Ground state of a quantum tree with six Dirichlet ends

The wires are AB, AC, AD, DE, EF, FG, GH, GI, GJ, JK, KL, KM, KN, DO, EO, FO, JO, MO, MO of length 1. On each, the Hamiltonian is −d²/dx². At an end marked O, ψ = 0. At the vertices A to N, ψ is continuous and its outgoing slopes add up to zero. Bound the lowest level λ₁.

Bounds are rounded outwards (lower ones down, upper ones up), and the tabulated energies are rounded up. Gaps come from the printed bounds.

The total length is 19, and cutting AB, AC, AD, GH, GI, KL or KN would isolate a part from O, so rearrangement onto an interval with one free end gives λ₁ ≥ π²/1444 ≥ 0.00683.

The torsion function w solves −w″ = 1. Its vertex values, named after the vertices, obey Σ(own − neighbour's)/ℓ = Σℓ/2, summed over a vertex's wires, of lengths ℓ:

6A − 2B − 2C − 2D = 3
−2A + 2B = 1
−2A + 2C = 1
−2A + 6D − 2E = 3
−2D + 6E − 2F = 3
−2E + 6F − 2G = 3
−F + 4G − H − I − J = 2
−2G + 2H = 1
−2G + 2I = 1
−2G + 6J − 2K = 3
−J + 4K − L − M − N = 2
−2K + 2L = 1
−2K + 6M = 3
−2K + 2N = 1

So (A, B, C, D, E, F, G, H, I, J, K, L, M, N) = (2163, 2350, 2350, 1228, 960, 1091, 1752, 1939, 1939, 1291, 1560, 1747, 707, 1747)/374.

wire | ℓ | w, with x from the first end | maximum | ∫w | ∫w²
AB | 1 | 2163/374 + x − x²/2 | 6.283 at B | 6.117 | 37.437
AC | 1 | 2163/374 + x − x²/2 | 6.283 at C | 6.117 | 37.437
AD | 1 | 2163/374 − 2x − x²/2 | 5.783 at A | 4.617 | 21.837
DE | 1 | 614/187 − 81x/374 − x²/2 | 3.283 at D | 3.008 | 9.095
EF | 1 | 480/187 + 159x/187 − x²/2 | 2.928 at x = 159/187 | 2.825 | 7.994
FG | 1 | 1091/374 + 424x/187 − x²/2 | 4.684 at G | 3.884 | 15.348
GH | 1 | 876/187 + x − x²/2 | 5.184 at H | 5.018 | 25.201
GI | 1 | 876/187 + x − x²/2 | 5.184 at I | 5.018 | 25.201
GJ | 1 | 876/187 − 137x/187 − x²/2 | 4.684 at G | 137/33 | 17.363
JK | 1 | 1291/374 + 228x/187 − x²/2 | 4.171 at K | 3.895 | 15.214
KL | 1 | 780/187 + x − x²/2 | 4.671 at L | 4.504 | 20.312
KM | 1 | 780/187 − 333x/187 − x²/2 | 4.171 at K | 3.114 | 10.132
KN | 1 | 780/187 + x − x²/2 | 4.671 at N | 4.504 | 20.312
DO | 1 | 614/187 − 1041x/374 − x²/2 | 3.283 at D | 1.725 | 3.876
EO | 1 | 480/187 − 773x/374 − x²/2 | 2.567 at E | 1.367 | 2.418
FO | 1 | 1091/374 − 452x/187 − x²/2 | 2.917 at F | 1.542 | 3.088
JO | 1 | 1291/374 − 552x/187 − x²/2 | 3.452 at J | 1.809 | 4.268
MO | 1 | 707/374 − 260x/187 − x²/2 | 1.890 at M | 1.029 | 1.357
MO | 1 | 707/374 − 260x/187 − x²/2 | 1.890 at M | 1.029 | 1.357

For a positive function, the least value of −w″/w is a lower bound (Barta), so λ₁ ≥ 1/max w ≥ 0.1591. As a trial state, w gives λ₁ ≤ ∫w/∫w² ≈ 65.27/279.2, at most 0.2338.

Grounding one more vertex (ψ = 0 there) gives a lowest level of at most λ₂. The new torsion function peaks at 4.955 for A, 5.031 for B, 5.031 for C, 4.845 for D, 5 for E, 57/10 for F, 77/13 for G, 299/49 for H, 299/49 for I, 257/42 for J, 31/5 for K, 6.242 for L, 6.259 for M and 6.242 for N. With D grounded it has A = 5/2, B = 3, C = 3, E = 75/58, F = 69/29, G = 126/29, H = 281/58, I = 281/58, J = 96/29, K = 237/58, L = 133/29, M = 54/29, N = 133/29 and peaks at H and at I, so Barta gives λ₂ ≥ 0.206.

With more digits, the energy of w is 65.273/279.25 ≈ 0.2337, and its variance is 19/279.25 − 0.2337² ≈ 0.0134. Temple's inequality needs λ₂ above that energy, so 0.206 is of no use with w. Each further step solves −v″ = w and replaces w by v. The table gives its energy and variance, and Temple's bound both with λ₂ ≥ 0.206 and with λ₂ ≥ 0.268, which an exact count of levels proves.

step | upper | variance | lower, with 0.206 | with 0.268 | smaller gap/upper | time so far
1 | 0.2338 | 0.0134 | no bound | no bound | – | <1 ms
2 | 0.22326 | 0.0007142 | no bound | 0.2072 | 7.2% | 3 ms
3 | 0.2190 | 0.000423 | no bound | 0.2103 | 4.0% | 6 ms
4 | 0.21604 | 0.00029 | no bound | 0.2104 | 2.6% | 9 ms

With the bound on λ₂ at 1.24 times the last energy, this converges slowly. On a wire of length ℓ, a solution of energy k² is fixed by its end values, which allows an exact count. The number of levels below k² is Σ⌊kℓ/π⌋ plus the number of negative Gaussian pivots of the vertex matrix with diagonal Σ cot kℓ and off-diagonals −1/sin kℓ.

Here every kℓ is below π, so only the pivots count.

k | pivots, A to N | count
0.4588 | 6.07, 1.18, 0.590, 1.15, 1.66, 3.00, 6.40, 1.23, 0.710, 2.33, 5.91, 1.16, 4.57, 0.024 | 0
0.4589 | 6.07, 1.18, 0.590, 1.15, 1.65, 2.98, 6.38, 1.23, 0.706, 2.29, 5.87, 1.16, 4.55, −0.0040 | 1

The count alone gives 0.210497 ≤ λ₁ ≤ 0.210590.